Local energies for atoms coupled to cavities on a graph of six sites and six bonds

The bonds ⟨ij⟩ are 1–2, 1–3, 2–4, 3–5, 4–5, 4–6. N bosonic excitations hop by −Σ t(bᵢ†bⱼ + bⱼ†bᵢ). On site 6 a two-level atom holds at most one, at energy δ, and elsewhere a cavity holds any number, at energy 0. Enclose the lowest eigenvalue E₀ for
  (a) N = 2; t = 2 on 1–2, 3–5 and 1 elsewhere; δ = −1
  (b) N = 2; t = 1; δ = −3

Bounds are rounded outwards (lower ones down, upper ones up). Percentages come from the rounded numbers as printed.

(a) Use the symmetric wavefunction ψ of the N positions, labelled by the sites' occupations. A hop from a site with n bosons then carries a factor n. No off-diagonal element is positive, so by Perron–Frobenius some ground state is nonnegative and has every symmetry. Up to the site permutation (1 3)(2 5), the amplitudes (with their weights) are ψ₁ on 200000 (2), ψ₂ on 110000 (4), ψ₃ on 101000 (2), ψ₄ on 100100 (4), ψ₅ on 100010 (4), ψ₆ on 100001 (4), ψ₇ on 020000 (2), ψ₈ on 010100 (4), ψ₉ on 010010 (2), ψ₁₀ on 010001 (4), ψ₁₁ on 000200 (1), ψ₁₂ on 000101 (2). The weight w counts the configurations that share an amplitude, times N!/Π nᵢ!. H is symmetric for the squared norm Σ wψ², and ⟨H⟩ = Σ wψ(Hψ)/Σ wψ². On the amplitudes, H acts as
  (Hψ)₁ = −4ψ₂ − 2ψ₃
  (Hψ)₂ = −2ψ₁ − ψ₄ − ψ₅ − 2ψ₇
  (Hψ)₃ = −2ψ₁ − 4ψ₅
  (Hψ)₄ = −ψ₂ − ψ₄ − ψ₅ − ψ₆ − 2ψ₈
  (Hψ)₅ = −ψ₂ − 2ψ₃ − ψ₄ − 2ψ₉
  (Hψ)₆ = −ψ₄ − 2ψ₆ − 2ψ₁₀
  (Hψ)₇ = −4ψ₂ − 2ψ₈
  (Hψ)₈ = −2ψ₄ − ψ₇ − ψ₉ − ψ₁₀ − ψ₁₁
  (Hψ)₉ = −4ψ₅ − 2ψ₈
  (Hψ)₁₀ = −2ψ₆ − ψ₈ − ψ₁₀ − ψ₁₂
  (Hψ)₁₁ = −4ψ₈ − 2ψ₁₂
  (Hψ)₁₂ = −2ψ₁₀ − ψ₁₁ − ψ₁₂
The row sums are −6, −6, −6, −6, −6, −5, −6, −6, −6, −5, −6, −4, so E₀ ≥ −6 (Gershgorin).

For any positive ψ, the lowest level is a weighted average of the entry-by-entry ratios Hψ/ψ, as the overlap of ψ with that nonnegative ground state shows. So the least ratio is a lower bound (Barta), while ⟨H⟩ is an upper bound. ψ = (78, 75, 78, 63, 75, 33, 72, 60, 72, 31, 49, 23) gives Hψ = (−456, −438, −456, −366, −438, −191, −420, −350, −420, −180, −286, −134), with ratios of about −5.85, −5.84, −5.85, −5.81, −5.84, −5.79, −5.83, −5.83, −5.83, −5.81, −5.84, −5.83. The least gives E₀ ≥ −76/13 ≥ −5.8462, and ⟨H⟩ = (−71136 − 131400 − 71136 − 92232 − 131400 − 25212 − 60480 − 84000 − 60480 − 22320 − 14014 − 6164)/(12168 + 22500 + 12168 + 15876 + 22500 + 4356 + 10368 + 14400 + 10368 + 3844 + 2401 + 1058) ≤ −5.8328.

Hence −5.8462 ≤ E₀ ≤ −5.8328, a gap of 0.28% of the trial energy's depth below the best unsymmetrized configuration (at −1). Numerically (uncertified) E₀ ≈ −5.8329, so the lower bound has over 99% of the slack.

(b) Now
  (Hψ)₁ = −2ψ₂ − 2ψ₃
  (Hψ)₂ = −ψ₁ − ψ₄ − ψ₅ − ψ₇
  (Hψ)₃ = −2ψ₁ − 2ψ₅
  (Hψ)₄ = −ψ₂ − ψ₄ − ψ₅ − ψ₆ − ψ₈
  (Hψ)₅ = −ψ₂ − ψ₃ − ψ₄ − ψ₉
  (Hψ)₆ = −ψ₄ − 4ψ₆ − ψ₁₀
  (Hψ)₇ = −2ψ₂ − 2ψ₈
  (Hψ)₈ = −ψ₄ − ψ₇ − ψ₉ − ψ₁₀ − ψ₁₁
  (Hψ)₉ = −2ψ₅ − 2ψ₈
  (Hψ)₁₀ = −ψ₆ − ψ₈ − 3ψ₁₀ − ψ₁₂
  (Hψ)₁₁ = −4ψ₈ − 2ψ₁₂
  (Hψ)₁₂ = −2ψ₁₀ − ψ₁₁ − 3ψ₁₂
The row sums are −4, −4, −4, −5, −4, −6, −4, −5, −4, −6, −6, −6, so E₀ ≥ −6.

ψ = (3, 4, 3, 8, 4, 17, 5, 9, 5, 18, 14, 20) gives Hψ = (−14, −20, −14, −42, −20, −94, −26, −50, −26, −100, −76, −110), with ratios of about −4.67, −5, −4.67, −5.25, −5, −5.53, −5.2, −5.56, −5.2, −5.56, −5.43, −5.5. The least gives E₀ ≥ −50/9 ≥ −5.5556, and ⟨H⟩ = (−84 − 320 − 84 − 1344 − 320 − 6392 − 260 − 1800 − 260 − 7200 − 1064 − 4400)/(18 + 64 + 18 + 256 + 64 + 1156 + 50 + 324 + 50 + 1296 + 196 + 800) = −5882/1073 ≤ −5.4818.

ψ = (7, 12, 7, 29, 12, 70, 18, 36, 18, 76, 57, 84) gives Hψ = (−38, −66, −38, −159, −66, −385, −96, −198, −96, −418, −312, −461), with ratios of about −5.43, −5.5, −5.43, −5.48, −5.5, −5.5, −5.33, −5.5, −5.33, −5.5, −5.47, −5.49. The least gives E₀ ≥ −11/2 = −5.5, and ⟨H⟩ = (−532 − 3168 − 532 − 18444 − 3168 − 107800 − 3456 − 28512 − 3456 − 127072 − 17784 − 77448)/(98 + 576 + 98 + 3364 + 576 + 19600 + 648 + 5184 + 648 + 23104 + 3249 + 14112) ≤ −5.4924.

Hence −5.5 ≤ E₀ ≤ −5.4924, a gap of 0.30% of the trial energy's depth below the best unsymmetrized configuration (at −3). Numerically E₀ ≈ −5.49254, so the lower bound has 98% of the slack.